19 particles with the Coulomb repulsion 1/r in a periodic 2D cell

19 identical classical particles lie in a periodic cell of area 19, which is a 1 : √2 rectangle. They and their images interact by v(r) = 1/r, in a uniform neutralizing background. Enclose e₀, the least value of the energy per particle e.

Bounds, including those on the frustration, are rounded outwards (lower ones down, upper ones up) after allowing for numerical error, which can move even a round value. Gaps come from the printed bounds.

The edges are 3.665, 5.184, and the wave exp(2πik·x) with indices (n₁ n₂) has k² = q/26.87, where q = 2n₁² + n₂². Take Ewald's split v = s + w with s = erfc(√π r)/r, and let a hat denote the Fourier transform. Then e = b + ½ Σ s(r) + ½ Σ m ŵ(k). The first sum is over a particle's partners and images, averaged over particles, and the second over k ≠ 0, with m = |Σ exp(2πik·x)|²/361. The constant is b = [−ŝ(0) − w(0)]/2 = −2. Both sums are nonnegative, so e₀ ≥ −2.0001.

A Bravais lattice fits if its reciprocal basis has integer indices with determinant ±19. The best found are:
basis | q | first three r (partners) | ½ Σ s | ½ Σ m ŵ | e, at most
(1 5) (4 1) | 27, 33 | 1.002 (2), 1.108 (2), 1.125 (2) | 0.0212 | 0.0212 | −1.9576
(3 2) (2 −5) | 22, 33 | 0.905 (2), 1.108 (2), 1.378 (2) | 0.0313 | 0.0313 | −1.9374
(3 −1) (1 6) | 19, 38 | 0.841 (2), 1.189 (2), 1.456 (4) | 0.0445 | 0.0445 | −1.9110
(1 4) (4 −3) | 18, 41 | 0.818 (2), 1.235 (2), 1.378 (2) | 0.0512 | 0.0512 | −1.8976
None of 304 numerical descents beats the first.

Following Delsarte and Yudin, move a function g(x) = Σ g_k cos(2πk·x)/19 from the first sum to the second. Both stay nonnegative if g lies below s summed over images and g_k ≥ −ŵ(k), and the bound rises by [g₀ − g(0)]/2. Linear programs find g, and Taylor bounds on boxes prove the inequality. Gaps are relative to the 0.0424 between b and the upper bound. Unused waves have g_k = 0, so their ½ Σ m ŵ is dropped, which is listed for the best trial on the same scale. The relaxed (dual) optimum can give an unused wave an impossible m ≤ −0.002, and the first with k² < 5.5 is named.
q up to | waves | lower bound | gap | dropped | violated | seconds
9 | 22 | −1.9940 | 86% | 50% | m(1 3) = −0.36 | 0.2
18 | 42 | −1.9815 | 56% | 50% | m(3 1) = −0.11 | 0.2
27 | 64 | −1.9750 | 41% | 22% | m(4 3) = −0.32 | 0.3
59 | 136 | −1.9594 | 4.2% | under 0.1% | m(1 8) = −0.12 | 0.4
89 | 202 | −1.9591 | 3.5% | under 0.1% | m(7 0) = −0.067 | 0.96
134 | 302 | −1.9591 | 3.5% | under 0.1% | m(6 8) = −0.14 | 0.6
So −1.9591 ≤ e₀ ≤ −1.9576.

Some waves of the best certificate, with m averaged over those related by symmetry (uncertified; 0 means zero within the solvers' tolerance):
indices | number | q | k | ŵ | ŵ + g_k | m, relaxed | m, trial
(0 1) | 2 | 1 | 0.193 | 3.26 | 3.26 | 0 | 0
(1 0) | 2 | 2 | 0.273 | 1.81 | 1.80 | 0 | 0
(1 1) | 4 | 3 | 0.334 | 1.20 | 1.19 | 0 | 0
(2 3) | 4 | 17 | 0.795 | 0.0581 | 0.0280 | 0 | 0
(1 4) | 4 | 18 | 0.818 | 0.0491 | 0.0218 | 0 | 0
(3 0) | 2 | 18 | 0.818 | 0.0491 | 0.0181 | 0 | 0
(3 1) | 4 | 19 | 0.841 | 0.0417 | 0.0137 | 0 | 0
(3 2) | 4 | 22 | 0.905 | 0.0258 | 0.00491 | 0 | 0
(2 4) | 4 | 24 | 0.945 | 0.0189 | 0.00058 | 0 | 0
(0 5) | 2 | 25 | 0.965 | 0.0162 | 0.0015 | 0 | 0
(1 5) | 4 | 27 | 1.002 | 0.0120 | 0 | 0.20 | 0.50
(3 3) | 4 | 27 | 1.002 | 0.0120 | 0 | 0.21 | 0
(4 0) | 2 | 32 | 1.091 | 0.00571 | 0 | 0.57 | 0
(2 5) | 4 | 33 | 1.108 | 0.00494 | 0 | 0.50 | 0
(4 1) | 4 | 33 | 1.108 | 0.00494 | 0 | 0.073 | 0.50
(3 4) | 4 | 34 | 1.125 | 0.00427 | 0 | 0.11 | 0.50
(0 6) | 2 | 36 | 1.157 | 0.00321 | 0 | 0.12 | 0
(4 2) | 4 | 36 | 1.157 | 0.00321 | 0 | 0.090 | 0
(1 6) | 4 | 38 | 1.189 | 0.00242 | 0.0015 | 0 | 0
(4 3) | 4 | 41 | 1.235 | 0.00159 | 0.00037 | 0 | 0
Over all waves, and from unrounded values, the trial's ½ Σ (ŵ + g_k) m is under 1% of the gap, and its pairs' s − g is the rest.

The infinite triangular crystal has e = −1.96052. This cell provably frustrates it, by between 0.0014 and 0.0030 per particle.